Building the Kantorovich potential of five atoms on 13 sites of a honeycomb lattice

A finite lattice model has five atoms, at most one per site. Along two unit vectors at 60°, the sites are A (2,0), B (3,0), C (3,1), D (4,1), E (1,2), F (2,2), G (4,2), H (5,2), J (0,3), K (2,3), L (3,3), M (1,4), P (1,5):

   A B
      C D
   E F   G H
  J   K L
     M
      P

The soft-core pair energy 100/(1 + r⁶/8) is rounded to w = 89, 23, 11, 2, 1, 0, 0, 0, 0, 0 at squared distances r² = 1, 3, 4, 7, 9, 12, 13, 16, 19, 21. The mean occupations are ρ = A 0.3, B 0.3, C 0.3, D 0.2, E 0.6, F 0.5, G 0.2, H 0.2, J 0.9, K 0.4, L 0.3, M 0.5, P 0.3. A plan is a mixture of configurations (lists of occupied sites) with these means, and V is the least mean repulsion of any plan. No quantum state with these occupations has less.

The pair energies are
   B  C  D  E  F  G  H  J  K  L  M  P
A 89 23  2 23 11  0  0  2  1  0  0  0
B    89 23 11 23  2  0  1  2  1  0  0
C       89 23 89 23  2  2 23 11  2  0
D           2 23 89 23  0 11 23  1  0
E             89  1  0 89 23  2 11  1
F                11  1 23 89 23 23  2
G                   89  0 23 89  2  1
H                       0  2 23  0  0
J                         11  1 23  2
K                            89 89 23
L                               23 11
M                                  89

Given any potential u on the sites, call a configuration's repulsion minus its sum of u its net energy. If c is the lowest of the 1287 net energies, averaging gives V ≥ c + Σ u_i ρ_i. Start from the Hartree potential Σ_{j≠i} w_ij ρ_j, rounded: u = A 56, B 79, C 130, D 81, E 158, F 173, G 86, H 31, J 83, K 161, L 95, M 109, P 61. The lowest is BEGKP, with c = 87 − 79 − 158 − 86 − 161 − 61 = −458, so V ≥ −458 + 540.8 = 82.8.

If every lowest configuration has at most k atoms in a set S, but ρ(S) > k, raising u on S by δ gains δ(ρ(S) − k), until a fuller configuration ties. Each step scans many sets for an S with a large gain. It lists the configurations that are lowest, then one that ties with them soonest and its present net energy.
1. S = EFJL has ρ = 2.3 but gets 1 from BEGKP. BEFLM has 3 there, at 206 − 79 − 158 − 173 − 95 − 109 = −408, so δ = 50/2 = 25. Now u = (56, 79, 130, 81, 183, 198, 86, 31, 108, 161, 120, 109, 61), c = −483, V ≥ 115.3.
2. S = ADEFHJK has ρ = 3.1 but gets 2 from BEFLM, BEGKP. DEFLM has 3 there, at 220 − 81 − 183 − 198 − 120 − 109 = −471, so δ = 12. Now u = (68, 79, 130, 93, 195, 210, 86, 43, 120, 173, 120, 109, 61), c = −507, V ≥ 128.5.
3. S = EJ has ρ = 1.5 but gets 1 from BEFLM, BEGKP, DEFLM. BEGJK has 2 there, at 163 − 79 − 195 − 86 − 120 − 173 = −490, so δ = 17. Now u = (68, 79, 130, 93, 212, 210, 86, 43, 137, 173, 120, 109, 61), c = −524, V ≥ 137.
4. S = AHJM has ρ = 1.9 but gets at most 1 from BEFLM, BEGJK, BEGKP, DEFLM. ACELM has 2 there, at 118 − 68 − 130 − 212 − 120 − 109 = −521, so δ = 3. Now u = (71, 79, 130, 93, 212, 210, 86, 46, 140, 173, 120, 112, 61), c = −527, V ≥ 139.7.
5. S = EFJKMP has ρ = 3.2 but gets at most 3 from ACELM, AFJLP, BEFLM, BEGJK, CEJLM, DEFLM. CEJKP has 4 there, at 197 − 130 − 212 − 140 − 173 − 61 = −519, so δ = 8. Now u = (71, 79, 130, 93, 220, 218, 86, 46, 148, 181, 120, 120, 69), c = −551, V ≥ 141.3.
6. S = ABEHJMP has ρ = 3.1 but gets at most 3 from AFJLP, BEFLM, BEGJK, CEJKP, CEJLM, DEFLM. BEHJK has 4 there, at 139 − 79 − 220 − 46 − 148 − 181 = −535, so δ = 16. Now u = (87, 95, 130, 93, 236, 218, 86, 62, 164, 181, 120, 136, 85), c = −599, V ≥ 142.9.
7. S = DFJKM has ρ = 2.5 but gets 2 from AFJLP, BEFLM, BEGJK, BEHJK, CEJKP, CEJLM. ADEJK has 3 there, at 164 − 87 − 93 − 236 − 164 − 181 = −597, so δ = 2. Now u = (87, 95, 130, 95, 236, 220, 86, 62, 166, 183, 120, 138, 85), c = −603, V ≥ 143.9.
8. S = BCDFHJMP has ρ = 3.2 but gets at most 3 from ADEJK, AFJLP, BEFLM, BEGJK, BEHJK, CEJKP, CEJLM, DEJKP. BFJLP has 4 there, at 87 − 95 − 220 − 166 − 120 − 85 = −599, so δ = 4. Now u = (87, 99, 134, 99, 236, 224, 86, 66, 170, 183, 120, 142, 89), c = −615, V ≥ 144.7.
9. S = CDFGH has ρ = 1.4 but gets 1 from AFJLP, BEFLM, BEHJK, BFJLP, CEJKP, CEJLM, DEJKP. ADFJM has 2 there, at 108 − 87 − 99 − 224 − 170 − 142 = −614, so δ = 1. Now u = (87, 99, 135, 100, 236, 225, 87, 67, 170, 183, 120, 142, 89), c = −616, V ≥ 145.1.

The lowest configurations can now be mixed into ρ, and such a plan attains the bound:
probability | configuration | repulsion | sum of u
0.2 | AFGJM | 11 + 0 + 2 + 0 + 11 + 23 + 23 + 0 + 2 + 23 = 95 | 711
0.1 | ADFJM | 2 + 11 + 2 + 0 + 23 + 0 + 1 + 23 + 23 + 23 = 108 | 724
0.1 | BEFLM | 11 + 23 + 1 + 0 + 89 + 2 + 11 + 23 + 23 + 23 = 206 | 822
0.1 | BEHJK | 11 + 0 + 1 + 2 + 0 + 89 + 23 + 0 + 2 + 11 = 139 | 755
0.1 | BFJLP | 23 + 1 + 1 + 0 + 23 + 23 + 2 + 1 + 2 + 11 = 87 | 703
0.1 | CEHJK | 23 + 2 + 2 + 23 + 0 + 89 + 23 + 0 + 2 + 11 = 175 | 791
0.1 | CEJKP | 23 + 2 + 23 + 0 + 89 + 23 + 1 + 11 + 2 + 23 = 197 | 813
0.1 | CEJLM | 23 + 2 + 11 + 2 + 89 + 2 + 11 + 1 + 23 + 23 = 187 | 803
0.1 | DEJKP | 2 + 0 + 11 + 0 + 89 + 23 + 1 + 11 + 2 + 23 = 162 | 778
Hence V = 0.2·95 + 0.1·108 + 0.1·206 + 0.1·139 + 0.1·87 + 0.1·175 + 0.1·197 + 0.1·187 + 0.1·162 = 145.1, which is 125.17 below the mean field, Σ_{i<j} w_ij ρ_i ρ_j = 270.27. Relative to that 125.17, the gap was 50% initially, 13% after step 2, 3.0% after step 5, 0.96% after step 7 and 0.32% after step 8.